Error bounds on the occupation of π₆ in fumaric acid

Fumaric acid, C₄H₄O₄, has the SMILES OC(=O)/C=C/C(=O)O, whose order numbers its heavy atoms. It is held planar, with these (y, z) in Å and their images under (y, z) → (−y, −z): O1 (−0.95, 2.80), C2 (0.07, 1.91), O3 (1.24, 2.25), C4 (−0.43, 0.51), H on O1 (−0.55, 3.69). The other hydrogens lie on the outer bisectors, with C–H = 1.09 Å. Ĥ is the Coulomb Hamiltonian of 10 π electrons (50 more are frozen) in 8 orbitals: π₁² π₂² π₃² π₄² π₅² of Hartree–Fock (RHF) in cc-pVDZ, and the 3 virtual π combinations closest to the STO-3G space. Its rounded integrals define a finite-basis problem, not the continuum one. Energies are in mEh, with totals counted from E(RHF) = −453.312 Eh. The Fock levels are π₁ −644 (23% each on O1 and O8), π₂ −636 (26% each on O1 and O8), π₃ −500 (24% each on O1 and O8), π₄ −492 (26% each on O3 and O7), π₅ −414 (39% each on C4 and C5), π₆ 122 (23% each on C4 and C5), π₇ 268 (32% each on C2 and C6) and π₈ 372 (27% each on C4 and C5). Percentages are uncertified weights of orbitals on atoms and, below, of vectors in excitations i → a of the RHF determinant (only the largest are listed).

ψ is the lowest of 600 ¹Ag states (in C₂h), and A is the occupation of π₆, the number of electrons in that orbital. Operators are projected on these states. Atomic orbitals are the valence STO-3G functions, projected on the active orbitals and Löwdin-orthogonalized. Enclose ⟨A⟩ in ψ from the means E, a and standard deviations σ, Δ of Ĥ, A in trial states φ: the normalized Møller–Plesset wavefunctions through a given order. A sharp floor under the second level may be used. Bounds are rounded outwards. Widths are taken from the printed bounds; other table entries, intermediate steps and diagnostics use unrounded values.

As an exception, ratios quoted in the text come from the printed numbers. Bounds on sin θ are rounded up, and the worst-case cos θ down.

The one-electron matrix of A has the rounded eigenvalues 0 (×7), 1. Filling the unrounded ones from either end with 5 pairs gives A₋ = 0 ≤ A ≤ A₊ = 2. The determinant is an eigenstate of A, with Δ = 0, and its σ² = 253² is 9.0% π₃ π₄ → π₆ π₇, 7.4% π₅² → π₆² and 6.7% π₅² → π₈². The second ¹Ag level (51% π₄ → π₆), rounded down, is β = 300. A verified Cholesky factorization of Ĥ − β plus a rank-one term proves that only ψ lies below it (this step needs the whole matrix, and is not timed below).

Write ψ = φ cos θ + χ sin θ, with χ ⊥ φ. Any admixture of levels above β adds to the spread of φ's energy, so (Temple, Eckart) tan θ ≤ σ/(β − E), which for order 1 is 103.0/(300 + 57.4): at worst, sin θ = 0.2770 and cos θ = 0.9608. If B ⪰ 0 has mean b in φ, Cauchy–Schwarz gives ⟨B⟩ ≥ ⟨ψ|B|φ⟩²/b ≥ (b cos θ − Δ sin θ)²/b for a positive bracket (Weinhold). Here a = 0.027 and Δ = 0.2033. For B = A the bracket is 0.027×0.9608 − 0.2033×0.2770 = −0.030, which adds nothing to A₋. For B = 2 − A the bracket is 1.973×0.9608 − 0.2033×0.2770 = 1.839, so ⟨A⟩ ≤ 2 − 1.839²/1.973 ≈ 0.29.

The same steps for each trial state, with the milliseconds taken to find it, give:
φ | dimension | ms | E | σ | a | Δ | sin θ ≤ | lower | upper
RHF | 1 | <0.1 | 0.0 | 253 | 0.000 | 0 | 0.645 | A₋ | 0.84
order 1 | 72 | 0.8 | −57.4 | 103 | 0.027 | 0.203 | 0.277 | A₋ | 0.29
order 2 | 461 | 1 | −67.8 | 51.3 | 0.054 | 0.283 | 0.139 | A₋ | 0.17
order 3 | 600 | 2 | −70.2 | 27.3 | 0.069 | 0.319 | 0.0737 | 0.029 | 0.127
order 4 | 600 | 2 | −70.9 | 15.0 | 0.077 | 0.336 | 0.0404 | 0.052 | 0.108
order 6 | 600 | 3 | −71.1 | 4.37 | 0.082 | 0.347 | 0.0118 | 0.074 | 0.091
order 8 | 600 | 4 | −71.1 | 1.16 | 0.0832 | 0.349 | 0.00314 | 0.0810 | 0.0855

The width at order 8 is 5.4% of 0.0834, the distance from RHF's 0 to the uncertified true 0.0834.

Diagonalization (uncertified) gives E₀ = −71.11 and ⟨A⟩ = 0.08340, and locates the slack. For some of the trial states, the table compares the bound on sin θ that an exact E₀ would allow with the true value, and then shows what the error χ is made of and how much it changes ⟨A⟩:
φ | E − E₀ | Eckart's √((E − E₀)/(β − E₀)) | true sin θ | χ | cosine of χ and (A − a)φ | linear term, sin 2θ ⟨χ, Aφ⟩ | ⟨A⟩ − a
order 1 | 14 | 0.20 | 0.14 | 65% doubles | 0.64 | 0.037 | 0.056
order 2 | 3.3 | 0.095 | 0.072 | 50% doubles | 0.61 | 0.025 | 0.030
order 3 | 0.87 | 0.049 | 0.036 | 40% doubles | 0.55 | 0.013 | 0.014
order 4 | 0.24 | 0.026 | 0.018 | 35% doubles | 0.49 | 0.0060 | 0.0064
order 6 | 0.018 | 0.0070 | 0.0048 | 33% doubles | 0.33 | 0.0011 | 0.0011

At order 2, the bound on sin θ is 1.9 times the truth: it allows for an error only 371 above E₀, while the root-mean-square excitation is 710.

With order 8's sin θ ≤ 0.00314, other observables are bounded too:
observable | range | RHF | a | Δ | lower | upper
C2–O3 π bond order, ½(u†v + v†u) summed over spin, for their atomic p_x orbitals u and v, averaged over its C₂h images | [−1, 1] | 0.8187 | 0.8031 | 0.265 | 0.8014 | 0.8048
double occupancy of O7, n↑n↓ in its atomic π orbital, averaged over its C₂h images | [0, 1] | 0.5295 | 0.4228 | 0.348 | 0.4206 | 0.4250

Varying C4–C5 (moving its two sides rigidly), with new orbitals, order 8 gives:
C4–C5 | β − E | σ | sin θ ≤ | range | a | Δ | lower | upper
1.20 Å | 404 | 0.992 | 0.00246 | [0, 2] | 0.0658 | 0.304 | 0.0642 | 0.0673
1.33 Å | 371 | 1.16 | 0.00314 | [0, 2] | 0.0832 | 0.349 | 0.0810 | 0.0855
1.50 Å | 328 | 1.41 | 0.00431 | [0, 2] | 0.1183 | 0.427 | 0.1146 | 0.1221
1.60 Å | 305 | 1.57 | 0.00515 | [0, 2] | 0.1474 | 0.482 | 0.1424 | 0.1525

So ⟨A⟩ rises at each step from 1.20 Å to 1.60 Å.